Ground-space overlaps and the gap of a qubit chain with a matrix-product ground state

On an infinite chain with the states |0⟩, |1⟩, Ω has amplitudes ⋯A(s₁)A(s₂)⋯, where
A(0) = [[1,2], [−2,2]]
A(1) = [[2,−1], [2,−1]]
In H = Σhᵢ, each h projects 3 adjacent sites on the kernel of their density matrix in Ω. Bound the bulk gap Δ.

All bounds are rounded outwards (lower ones down, upper ones up). Percentages come from the printed bounds.

The entries of A(s₁)A(s₂)A(s₃) give the 3-site states that occur in Ω:
(1,1): −15|000⟩ + 6|001⟩ + 12|010⟩ + 6|011⟩ + 12|101⟩ + 4|110⟩ + 2|111⟩
(1,2): 6|000⟩ − 3|001⟩ + 6|010⟩ − 3|011⟩ + 12|100⟩ − 6|101⟩ + 2|110⟩ − |111⟩
(2,1): −6|000⟩ − 12|001⟩ + 12|101⟩ + 4|110⟩ + 2|111⟩
(2,2): −12|000⟩ + 6|001⟩ + 12|100⟩ − 6|101⟩ + 2|110⟩ − |111⟩
They span 4 of 8 dimensions. Products of length 2 span all 2×2 matrices and 3 sites have exactly 4 zero-energy states. So on any longer stretch those differ only by their end indices, and Ω is the infinite chain's only one.

Lower bounds. Let εₘ be the least nonzero level of m consecutive terms with open ends. Terms more than 2 apart commute, so their products are ≥ 0, and ‖h‖ ≤ 1. Squaring the block and adding its translates, as Knabe did, then gives Δ ≥ (mεₘ − 2²)/(m − 2), which no length below makes positive. A semidefinite program also finds a γ for which H² − γH splits into positive m-term pieces and positive distant products, so Δ ≥ γ.
m | largest matrix | εₘ ≥ | unknowns in the program | γ | seconds
3 | 32 | 0.2356 | 78 | fails (≈ −0.14) | 0.02
4 | 64 | 0.2470 | 406 | 0.104 | 0.1
5 | 128 | 0.2270 | 1830 | 0.140 | 3
6 | 256 | 0.1984 | 7750 | 0.1485 | 82
7 | 512 | 0.2010 | – | not run | 0.2
8 | 1024 | 0.2001 | – | not run | 1

The transfer map E(X) = ΣA(s)XA(s)ᵀ is [[5,0,0,5], [2,0,−6,5], [2,−6,0,5], [8,−6,−6,5]] on X₁₁,X₁₂,X₂₁,X₂₂. From (x − 6)(x − 9)(x² + 5x + 30) = 0 its top eigenvalue is λ = 9, with left eigenvector L = [[8,−2], [−2,5]] and right R = [[5,2], [2,4]]. The next in modulus is 6, so the correlation length is 2.47.

Inner products of n-site ground states are entries of Eⁿ:
E²: [[65,−30,−30,50], [38,6,−30,5], [38,−30,6,5], [56,6,6,5]]
E³: [[605,−120,−120,275], [182,150,−66,95], [182,−66,150,95], [344,−66,−66,365]]
E⁴: [[4745,−930,−930,3200], [1838,−174,−1470,1805], [1838,−1470,−174,1805], [4376,−1794,−1794,2885]]
E⁵: [[45605,−13620,−13620,30425], [20342,−2010,−9786,9995], [20342,−9786,−2010,9995], [37784,−6546,−6546,18365]]
They fix δ = ‖G_XY G_YZ − G_XYZ‖, where G projects on the zero-energy states of adjacent stretches X, Y, Z. Following Fannes, Nachtergaele and Werner, cover the chain by blocks XY of m terms, s = |X| = |Z| sites apart. Each is at least εₘ(1 − G), and those projectors add up to an operator with gap at least 1 − 2δ. Averaging over the s placements gives Δ ≥ (s/m)εₘ(1 − 2δ):
3+2+3 sites: δ ≤ 0.639, no bound
3+3+3 sites: δ ≤ 0.313, Δ ≥ (3/4)·0.2470·0.374 ≥ 0.0692
4+3+4 sites: δ ≤ 0.317, Δ ≥ (4/5)·0.2270·0.366 ≥ 0.0664
4+4+4 sites: δ ≤ 0.27, Δ ≥ (4/6)·0.1984·0.46 ≥ 0.0608
5+4+5 sites: δ ≤ 0.275, Δ ≥ (5/7)·0.2010·0.45 ≥ 0.0646
5+5+5 sites: δ ≤ 0.162, Δ ≥ (5/8)·0.2001·0.676 ≥ 0.0845
Nachtergaele's martingale method instead sorts an excitation by the leftmost site Z at which it leaves the ground space. If YZ has n sites and m terms, X is infinite and δ√n < 1, then Δ ≥ εₘ(1 − δ√n)²/m:
∞+4+1 sites: δ ≤ 0.254, δ√5 ≤ 0.568, Δ ≥ 0.2356·0.432²/3 ≥ 0.0146
∞+5+1 sites: δ ≤ 0.165, δ√6 ≤ 0.405, Δ ≥ 0.2470·0.595²/4 ≥ 0.0218
∞+6+1 sites: δ ≤ 0.0866, δ√7 ≤ 0.23, Δ ≥ 0.2270·0.77²/5 ≥ 0.0269
∞+7+1 sites: δ ≤ 0.0669, δ√8 ≤ 0.19, Δ ≥ 0.1984·0.81²/6 ≥ 0.0216
∞+8+1 sites: δ ≤ 0.044, δ√9 ≤ 0.132, Δ ≥ 0.2010·0.868²/7 ≥ 0.0216
∞+9+1 sites: δ ≤ 0.0244, δ√10 ≤ 0.078, Δ ≥ 0.2001·0.922²/8 ≥ 0.0212

One site has density matrix [[9,0], [0,4]]/13. A single mode Σₓe^(ikx)(Oₓ − ⟨O⟩)Ω is orthogonal to Ω, so Δ is at most its energy f/S, where f and S are the Fourier sums over all x of ⟨O₀†HOₓ⟩ and of the connected Cₓ = ⟨O₀†Oₓ⟩. Cₓ and S come from unrounded values. Leaving out each O that repeats a bound:
O | ⟨O⟩ | C₀, C₁, C₂ | f | k | S | Δ ≤
|0⟩⟨0| | 9/13 | 36/169, −92/1521, 0.0459 | 0.249 − 0.121 cos k + 0.0872 cos 2k | π/3 | 0.133 | 1.09
|0⟩⟨1| | 0 | 4/13, 16/117, 16/1053 | 0.1479 + 0.1524 cos k + 0.02179 cos 2k | 2π/3 | 0.2548 | 0.239
|1⟩⟨0| | 0 | 9/13, 16/117, 16/1053 | 1.15 + 0.360 cos k − 0.0782 cos 2k | 0 | 17/13 | 1.10
Optimizing a plane wave of one tensor that replaces the A's on 1, 2, 3, 4, 5, 6 sites (4, 8, 16, 32, 64, 128 parameters, 0.3 s) gives Δ ≤ 0.167, 0.159, 0.1538, 0.1535, 0.1533, 0.1532 at k = 0.

So 0.1485 ≤ Δ ≤ 0.1532, a width of 3.1% of the upper bound. Overlapping blocks reach 55% of the upper bound, and the martingale method 18%.